Bounds without integrals for a quartic potential in three dimensions

(a) A particle in three dimensions has H = −∇² + V with V = 2r⁴ − 2r³ + 4r² (ħ²/2m = 1). E₀ is its lowest energy with angular momentum ℓ = 1. Enclose E₀ between the extremes of local energies.
(b) As in (a), with V = 4r⁴ − 2r³ + 4r².
(c) As in (a), with V = 9r⁴ − 2r³ + 4r².

Bounds are rounded outwards (lower ones down, upper ones up). Gaps and percentages come from the rounded numbers as printed.

(a) Writing ψ = rYf(r), with Y a spherical harmonic, makes f a radial function in 5 dimensions, with ∇²f = f″ + 4f′/r and weight r⁴.

The positive function φ = exp(−∫W dr) has the local energy U = Hφ/φ = V + div W − W², where div W = W′ + 4W/r. Barta's inequality gives E₀ ≥ inf U. If φ has finite energy, its energy is an average of U, so E₀ ≤ sup U too.

With W = br² + ar, U = (2 − b²)r⁴ − (2ab + 2)r³ + (4 − a²)r² + 6br + 5a, and inf U is largest near a = 2.09 and b = 0.262. For W = r²/4 + 17r/8,
  div W = 3r/2 + 85/8 and W² = r⁴/16 + 17r³/16 + 289r²/64
  U = 31r⁴/16 − 49r³/16 − 33r²/64 + 3r/2 + 85/8
  U − 83/8 = 31r⁴/16 − 49r³/16 − 33r²/64 + 3r/2 + 1/4 = r(r − 7/6)²(31r/16 + 35/24) + (1/4)(r − 1)² + 13r/864 ≥ 0
so E₀ ≥ 83/8 > 10.37.

The same form can make sup U small instead. For W = 3r²/2 + r,
  div W = 9r + 5 and W² = 9r⁴/4 + 3r³ + r²
  U = −r⁴/4 − 5r³ + 3r² + 9r + 5
  59/5 − U = r⁴/4 + 5r³ − 3r² − 9r + 34/5 = (r − 1)²(r²/4 + 11r/2 + 11/4) + 5(r − 9/10)² ≥ 0
so E₀ ≤ 59/5 = 11.8. Here φ = e^(−r³/2 − r²/2) decays.

So 10.37 ≤ E₀ ≤ 11.80, a gap of 13% of the height above the bottom of the well. Numerically (uncertified) E₀ ≈ 10.731. On the same scale the lower bound misses it by 3.4%, and the upper by 10%.

(b) With W = br² + ar, U = (4 − b²)r⁴ − (2ab + 2)r³ + (4 − a²)r² + 6br + 5a, and inf U is largest near a = 2.50 and b = 0.500. For W = r²/2 + 5r/2,
  div W = 3r + 25/2 and W² = r⁴/4 + 5r³/2 + 25r²/4
  U = 15r⁴/4 − 9r³/2 − 9r²/4 + 3r + 25/2
  U − 25/2 = 15r⁴/4 − 9r³/2 − 9r²/4 + 3r = r(r − 1)²(15r/4 + 3) ≥ 0
so E₀ ≥ 25/2 = 12.5.

The same form can make sup U small instead. For W = 2r² + r,
  div W = 12r + 5 and W² = 4r⁴ + 4r³ + r²
  U = −6r³ + 3r² + 12r + 5
  14 − U = 6r³ − 3r² − 12r + 9 = (r − 1)²(6r + 9) ≥ 0
so E₀ ≤ 14. Here φ = e^(−2r³/3 − r²/2) decays.

So 12.50 ≤ E₀ ≤ 14.00, a gap of 12% of the height above the bottom of the well. Numerically (uncertified) E₀ ≈ 12.900. On the same scale the lower bound misses it by 3.1%, and the upper by 8.5%.

(c) With W = br² + ar, U = (9 − b²)r⁴ − (2ab + 2)r³ + (4 − a²)r² + 6br + 5a, and inf U is largest near a = 3.13 and b = 0.885. For W = 4r²/5 + 16r/5,
  div W = 24r/5 + 16 and W² = 16r⁴/25 + 128r³/25 + 256r²/25
  U = 209r⁴/25 − 178r³/25 − 156r²/25 + 24r/5 + 16
  U − 388/25 = (r − 7/8)²(209r²/25 + 751r/100 + 703/1600) + (1/16)(r − 579/400)² + 253/20000 ≥ 0
so E₀ ≥ 388/25 = 15.52.

The same form can make sup U small instead. For W = 3r² + 3r/2,
  div W = 18r + 15/2 and W² = 9r⁴ + 9r³ + 9r²/4
  U = −11r³ + 7r²/4 + 18r + 15/2
  87/5 − U = 11r³ − 7r²/4 − 18r + 99/10 = (r − 4/5)²(11r + 823/60) + (32/15)(r − 29/40)² ≥ 0
so E₀ ≤ 87/5 = 17.4. Here φ = e^(−r³ − 3r²/4) decays.

So 15.52 ≤ E₀ ≤ 17.40, a gap of 12% of the height above the bottom of the well. Numerically (uncertified) E₀ ≈ 16.186. On the same scale the lower bound misses it by 4.1%, and the upper by 7.5%.